Bounds from concavity in the Kondo lattice model on the ladder with decorated rungs at n = 1

Spin-½ electrons move on an infinite one-dimensional lattice with sites A, B and C in each cell. Each site i also has a localized spin ½, labelled i′. Each cell's bonds, with the far end's cell offset in brackets, are of two types:
  α (legs): A–A(1), C–C(1), with t = 1
  β (rungs): A–B, B–C, with t = 0.5
Coordination numbers are 3 for A and C, and 2 for B.

  H = −Σ_bonds t T_ij + Σ_sites J_K S_i·S_i′,

with T_ij = Σ_σ (c†_iσ c_jσ + h.c.) and S_i the spin at i. Here J_K = 6. There is n = 1 electron per site, and e is the ground-state energy per site. Let x = 0.5 be the hopping on the β bonds. What do energy bounds at other values of x prove about w = ⟨∂H/∂x⟩ per site, in any ground state at x = 0.5?

Bounds on e and w are rounded outwards (lower ones down, upper ones up). Gaps come from the printed numbers.

Here w = −(2/3)⟨T_ij on β bonds⟩, averaged over equivalent terms. The ground state at x = 0.5 is a trial state at any other x, so e(x) ≤ e(0.5) + (x − 0.5)w. A lower bound at a larger x therefore limits w from below, and one at a smaller x from above.

Lower bounds come from Anderson's argument. In a symmetry-averaged state equivalent terms have equal means, so one cell of H has the same mean as any cluster operator h with the same total coefficient for each type of term. That mean is at least the lowest level of h over all particle numbers. The equivalent sites are A ~ C. The coefficients are optimized on the sites A0 B0 A1, and then on A0 A1 B1 C1 A2, there with T_ij and S_i·S_j allowed on further pairs, in 2 s a point. Sites are named by position, so B1 is site B of cell 1. Upper bounds are from matrix-product states of bond dimension up to 56. The gap between the two is given relative to the energy that the upper bound gains over uncorrelated sites, filled at random so as to minimize just the on-site terms.

At x = 0.5, with sites numbered from 1 as listed, the coefficients on three sites round to
  h = −2 T_13 − T_12 + 12 S_1·S_1′ + 6 S_2·S_2′.
With 0, 1, 2, … electrons the lowest levels are about 0.00, −9.54, −13.999, −14.045, −13.999, −9.54, 0.00. The proved minimum gives e ≥ −14.0453/3 ≥ −4.6818.

At x = 1, the coefficients on three sites round to
  h = −2 T_13 − 2 T_12 + 12 S_1·S_1′ + 6 S_2·S_2′.
The levels are about 0.00, −9.86, −14.230, −14.276, −14.230, −9.86, 0.00. The proved minimum gives e ≥ −14.2757/3 ≥ −4.7586.

The table's other lower bounds, including all those on 5 sites, come from separate certificates that are not shown. Unless stated otherwise, what follows uses the better lower bound in each row.
x | lower bound, 3 sites | lower bound, 5 sites | upper bound | uncorrelated sites | gap
0 | −4.6568 | −4.5754 | – | – | –
0.125 | −4.6583 | −4.5766 | – | – | –
0.25 | −4.6630 | −4.5800 | −4.5793 | −4.5000 | 0.88%
0.375 | −4.6708 | −4.5859 | – | – | –
0.5 | −4.6818 | −4.5940 | −4.5932 | −4.5000 | 0.86%
0.75 | −4.7135 | −4.6175 | – | – | –
1 | −4.7586 | −4.6508 | −4.6493 | −4.5000 | 1.0%
1.5 | −4.8919 | −4.7480 | – | – | –
2 | −5.0879 | −4.8888 | – | – | –

The chords from x = 0.5 are:
  to 0: w ≤ (−4.5932 + 4.5754)/0.5 ≤ −0.035
  to 0.125: w ≤ (−4.5932 + 4.5766)/0.375 ≤ −0.044
  to 0.25: w ≤ (−4.5932 + 4.5800)/0.25 ≤ −0.052
  to 0.375: w ≤ (−4.5932 + 4.5859)/0.125 ≤ −0.058
  to 0.75: w ≥ (−4.6175 + 4.5932)/0.25 ≥ −0.098
  to 1: w ≥ (−4.6508 + 4.5932)/0.5 ≥ −0.116
  to 1.5: w ≥ (−4.7480 + 4.5932) ≥ −0.155
  to 2: w ≥ (−4.8888 + 4.5932)/1.5 ≥ −0.198
So −0.098 ≤ w ≤ −0.058, from x = 0.75 and 0.375. The trial state has −0.074 (uncertified). With three sites the range is −0.299 to 0.128.

At x = 0.25 the best chords go to 0.375 and 0.125: w ≥ (−4.5859 + 4.5793)/0.125 ≥ −0.053 and w ≤ (−4.5793 + 4.5766)/0.125 ≤ −0.021, against −0.037 in the trial state.
At x = 1 the best chords go to 1.5 and 0.75: w ≥ (−4.7480 + 4.6493)/0.5 ≥ −0.198 and w ≤ (−4.6493 + 4.6175)/0.25 ≤ −0.127, against −0.151 in the trial state.
Thus w falls by at least 0.074 from x = 0.25 to 1. Concavity also fills in the table: e(0.625) is at least the average of −4.5940 and −4.6175, so at least −4.6058, and at most −4.5932 + 0.125 × (−0.058) ≤ −4.6004.